Bazley's bounds for two particles on a 3-sphere, with van der Waals repulsion

Two spin-½ fermions on the surface of a 3-sphere in ℝ⁴ have H = −½(∇₁² + ∇₂²) + V, with V = 80/r⁶ along the chord r, for unit radius. E is the second level of symmetry ¹Fᵉ, whose states are functions of r times (ζ₁z₂ − ζ₂z₁)(ζ₁² − ζ₂²), with ζ = x + iy.

Bounds are rounded outwards (lower ones down, upper ones up). Gaps come from the printed numbers.

Write the state as f(r) times the free state with orbital momenta 1 and 3. On f, H = 9 + K + V, and means ⟨…⟩ have the weight r⁶(4 − r²)^(5/2) on [0, 2]. Here Krᵏ = ¼k(k + 12) rᵏ − k(k + 5) rᵏ⁻², so Kr² = −14 + 7r². ⟨Krᵏ⟩ = 0 gives ⟨r⁻⁶⟩ = 1, ⟨r⁻⁴⟩ = 1/2, ⟨r⁻²⟩ = 3/5, ⟨r²⟩ = 2, ⟨r⁴⟩ = 9/2, ⟨r⁶⟩ = 11, ⟨r⁸⟩ = 143/5 and ⟨r¹⁰⟩ = 78.

K has eigenfunctions f₀ = 1 and f₁ = 1 − (1/2)r², at 0 and 7, and ⟨f₁²⟩ = ⟨1 − r² + (1/4)r⁴⟩ = 1 − 2 + 9/8 = 1/8. If P projects on the first n, Schwarz's inequality gives Bazley's V ≥ P(PV⁻¹P)⁻¹P. K plus this smaller operator is an n × n matrix with all other levels untouched, so its levels are lower bounds. V⁻¹ = r⁶/80 needs
⟨f₀|r⁶|f₀⟩ = ⟨r⁶⟩ = 11
⟨f₀|r⁶|f₁⟩ = ⟨r⁶ − (1/2)r⁸⟩ = 11 − 143/10 = −33/10
⟨f₁|r⁶|f₁⟩ = ⟨r⁶ − r⁸ + (1/4)r¹⁰⟩ = 11 − 143/5 + 39/2 = 19/10.
Normalized, V⁻¹ ≈ [[0.1375, −0.1167], [−0.1167, 0.1900]], which is inverted before rounding.
For n = 2, inverting and adding K gives [[15.185, 9.324], [9.324, 17.989]], with second eigenvalue 16.587 + √(1.402² + 9.324²) ≈ 26.016. Merging all its eigenvalues, 7.158 and 26.016, with the untouched 16, 27, … leaves E − 9 ≥ 16.000.

From above, ⟨1/r⁶ − (1/2)/r⁴⟩ = 1 − 1/4 = 3/4 and ⟨1/r⁶ − 1/r⁴ + (1/4)/r²⟩ = 1 − 1/2 + 3/20 = 13/20 give the Ritz matrix [[80.000, 169.706], [169.706, 423.000]], with second eigenvalue 251.5 + √(171.5² + 169.706²) ≈ 492.772. Here are the bounds on E − 9, with gaps relative to V's shift of this level, about 13.5.
n | lower | upper | gap
2 | 16.000 | 492.773 | 3532%
3 | 19.055 | 38.689 | 145%
4 | 20.385 | 20.949 | 4.2%
8 | 20.4506 | 20.4552 | 0.034%
16 | 20.4510100 | 20.4510123 | 1.7×10⁻⁵%
32 | 20.45101045565 | 20.45101045569 | 3.0×10⁻¹⁰%
Altogether 29.45101045565 ≤ E ≤ 29.45101045569.